Spin-3/2 Ising model on the compressed body-centred tetragonal lattice, with J₁, J₂, J₃ and D

The infinite compressed body-centred tetragonal lattice consists of the integer points (x, y, z) with all three coordinates even or all odd, with metric R² = 2x² + 2y² + z². Each site has a doubled spin S = ±1 or ±3, and H = Σ J SᵢSⱼ + Σ D Sᵢ², counting each pair once, with couplings labelled by symmetry class.

class | R² | example | pairs per site
1 | 4 | (0,0,0) to (0,0,2) | 1
2 | 5 | (0,0,0) to (1,1,1) | 4
3 | 8 | (0,0,0) to (2,0,0) | 2

Bound the ground-state energy per site, E₀, for (J₁, J₂, J₃, D) = (5, 1, −1, 1), (−5, −2, 3, 1), (4, 3, 3, 10) and (6, 5, 1, 14).

With spatial averages Q = ⟨S²⟩ and C = ⟨SᵢSⱼ⟩, the energy per site is E = J₁C₁ + 4J₂C₂ + 2J₃C₃ + DQ. An inequality that holds in every state of a small cluster can be averaged over all the cluster's symmetry images. That makes it a linear constraint on these moments in any configuration, periodic or not. Below, a, b, c, … are the values on a cluster's sites, in order, and brackets give the classes of their pairs. Each step adds a constraint that the last optimum violates, and minimizes E again. The steps were picked from a wider search, with the final certificate known.

For (5, 1, −1, 1), E = Q + 5C₁ + 4C₂ − 2C₃. Term by term, E ≥ −98 at the moments (Q, C₁, C₂, C₃) = (1, −9, −9, 9).
On the pair a (0,0,0), b (0,0,2) [in class 1], ⟨(a+b)²⟩ = 2Q + 2C₁, so L₁ = Q + C₁ ≥ 0. It was −8 at the last optimum; now linear programming gives E ≥ −90 at (9, −9, −9, 9).
On the triangle a (0,0,0), b (1,1,1), c (0,0,2) [ac in class 1; ab, bc in 2], ⟨(2a+b+2c)²⟩ = 9Q + 8C₁ + 8C₂ ≥ 1, as the sum is odd, so L₂ = −1 + 9Q + 8C₁ + 8C₂ ≥ 0. It was −64; now E ≥ −58 at (9, −9, −1, 9).
On the sites of L₂, (3a+b+3c)² ≥ 1 gives L₃ = −1 + 19Q + 18C₁ + 12C₂ ≥ 0. It was −4; now E ≥ −172/3 at (9, −25/3, −5/3, 9).
On the sites of L₂, ab + ac + bc ≥ −9 in all 4³ states, so L₄ = 9 + C₁ + 2C₂ ≥ 0. It was −8/3; now E ≥ −54 at (9, −9, 0, 9).
The certificate is E + 54 = L₁ + 2L₄ + 2(9 + C₁) + 2(9 − C₃), in which no term is negative. From above, a search of periodic cells suggests S = −3 where z ≡ 0, 1 mod 4; otherwise S = +3 (4-site cell). Per cell SᵢSⱼ sums to −36 over 4, 0 over 16 and 72 over 8 pairs, which matches the optimum, so E₀ = −54.
Relative to the ordering energy (a uniformly random configuration’s energy minus this one’s), 5 + 54 = 59, the gap went 75%, 61%, 6.8%, 5.6%, 0, and dropping one constraint reopens it to 0.71% (L₁) or 5.6% (L₄). As Q = 9 + L₁ − (9 + C₁), and Q ≤ 9 always, any configuration within ε of E₀ has 9 − (1/2)ε ≤ Q ≤ 9.

For (−5, −2, 3, 1), E = Q − 5C₁ − 8C₂ + 6C₃. With L₁ to L₄, E ≥ −170 at (1, 9, 9, −9).
On (0,0,0), (2,0,0) [in class 3], ⟨(a+b)²⟩ = 2Q + 2C₃, so L₅ = Q + C₃ ≥ 0. It was −8; now E ≥ −162 at (9, 9, 9, −9).
On (0,0,0), (2,0,0), (1,1,1) [ac, bc in 2; ab in 3], (a+b−c)² ≥ 1 gives L₆ = −1 + 3Q − 4C₂ + 2C₃ ≥ 0. It was −28; now E ≥ −106 at (9, 9, 2, −9).
On the sites of L₆, (2a+2b−c)² ≥ 1 gives L₇ = −1 + 9Q − 8C₂ + 8C₃ ≥ 0. It was −8; now E ≥ −102 at (9, 9, 3, −7).
On the tetrahedron a (0,0,0), b (2,0,0), c (1,−1,1), d (1,1,1) [ac, ad, bc, bd in 2; ab, cd in 3], ⟨(c+d−a−b)²⟩ = 4Q − 8C₂ + 4C₃, so L₈ = Q − 2C₂ + C₃ ≥ 0. It was −4; now E ≥ −90 at (9, 9, 0, −9).
The certificate is E + 90 = 4L₈ + 3(9 − Q) + 5(9 − C₁) + 2(9 + C₃). Take S = −3 where x − y ≡ 0 mod 4; otherwise S = +3 (2-site cell). Per cell SᵢSⱼ sums to 18 over 2, 0 over 8 and −36 over 4 pairs, which matches the optimum, so E₀ = −90.
Relative to the ordering energy, 5 + 90 = 95, the gap went 84%, 76%, 17%, 13%, 0, and dropping one constraint reopens it to 13% (L₈). For general couplings the multipliers are −2J₂ on L₈, −2J₂ − D on (9 − Q), −J₁ on (9 − C₁) and 2J₂ + 2J₃ on (9 + C₃). Varying J₂ alone, the proof holds for −3 ≤ J₂ ≤ −1/2. Below −3 the structure is beaten by S = +3 everywhere, with moments (9, 9, 9, 9).

For (4, 3, 3, 10), E = 10Q + 4C₁ + 12C₂ + 6C₃. With L₁ to L₈, E ≥ −68 at (1, 9, −9, −1).
On the sites of L₆, (a+b+c)² ≥ 1 gives L₉ = −1 + 3Q + 4C₂ + 2C₃ ≥ 0. It was −36; now E ≥ −160/11 at (75/11, −67/11, −16/11, −75/11).
On the sites of L₆, (2a+2b+c)² ≥ 1 gives L₁₀ = −1 + 9Q + 8C₂ + 8C₃ ≥ 0. It was −64/11; now E ≥ −32/3 at (19/3, −5, −2, −5).
On the sites of L₈, ⟨(a+b+c+d)²⟩ = 4Q + 8C₂ + 4C₃, so L₁₁ = Q + 2C₂ + C₃ ≥ 0. It was −8/3; now E ≥ 0 at (1, −1, 0, −1).
The certificate is E = 4L₁ + 6L₁₁. Take S = −3 where x + y + z ≡ 0, 1 mod 4; otherwise S = +3 (4-site cell). Per cell SᵢSⱼ sums to −36 over 4, 0 over 16 and −72 over 8 pairs, and the moments are (9, −9, 0, −9), so E₀ = 0.
Relative to the ordering energy, 50, the gap went 136%, 29%, 21%, 0, and dropping one constraint reopens it to 3.4% (L₁) or 21% (L₁₁). The simpler choice of S = −1 where x ≡ 0 mod 2; otherwise S = +1 (2-site cell) has moments (1, 1, −1, 1), so the certificate's nonzero term is L₁ = 2, and it lies 4·2 = 8 above the lower bound.

For (6, 5, 1, 14), E = 14Q + 6C₁ + 20C₂ + 2C₃. With L₁ to L₁₁, E ≥ −44 at (1, 4, −5, 9).
On (0,0,0), (1,1,1) [in class 2], ⟨(a+b)²⟩ = 2Q + 2C₂, so L₁₂ = Q + C₂ ≥ 0. It was −4; now E ≥ −334/17 at (73/17, −7/17, −73/17, 73/17).
On the sites of L₂, (2a+3b+2c)² ≥ 1 gives L₁₃ = −1 + 17Q + 8C₁ + 24C₂ ≥ 0. It was −584/17; now E ≥ 1 at (1, −1/2, −1/2, 0).
On the sites of L₂, (a+b+c)² ≥ 1 gives L₁₄ = −1 + 3Q + 2C₁ + 4C₂ ≥ 0. It was −1; now E ≥ 2 at (1, 1, −1, 1).
The certificate is E − 2 = 2L₁₁ + (4/3)L₁₂ + (1/3)L₁₃ + (5/3)L₁₄. Take S = −1 where x ≡ 0 mod 2; otherwise S = +1 (2-site cell). Per cell SᵢSⱼ sums to 2 over 2, −8 over 8 and 4 over 4 pairs, which matches the optimum, so E₀ = 2.
Relative to the ordering energy, 70 − 2 = 68, the gap went 68%, 32%, 1.5%, 0, and dropping one constraint reopens it to 3.9% (L₁₁), 7.8% (L₁₃) or 1.5% (L₁₄). Dropping just L₁₂ costs nothing. For general couplings the multipliers are 2J₃ on L₁₁, (4J₃ + 8D − 2J₁ − 20J₂)/3 on L₁₂, (8J₂ − J₁ − 4J₃ − 2D)/6 on L₁₃ and (7J₁ − 32J₂ + 16J₃ + 8D)/6 on L₁₄. Varying J₂ alone, the proof holds for 19/4 ≤ J₂ ≤ 26/5.

The searches whose results were kept took 0.07 s, with candidate clusters and inequalities already listed.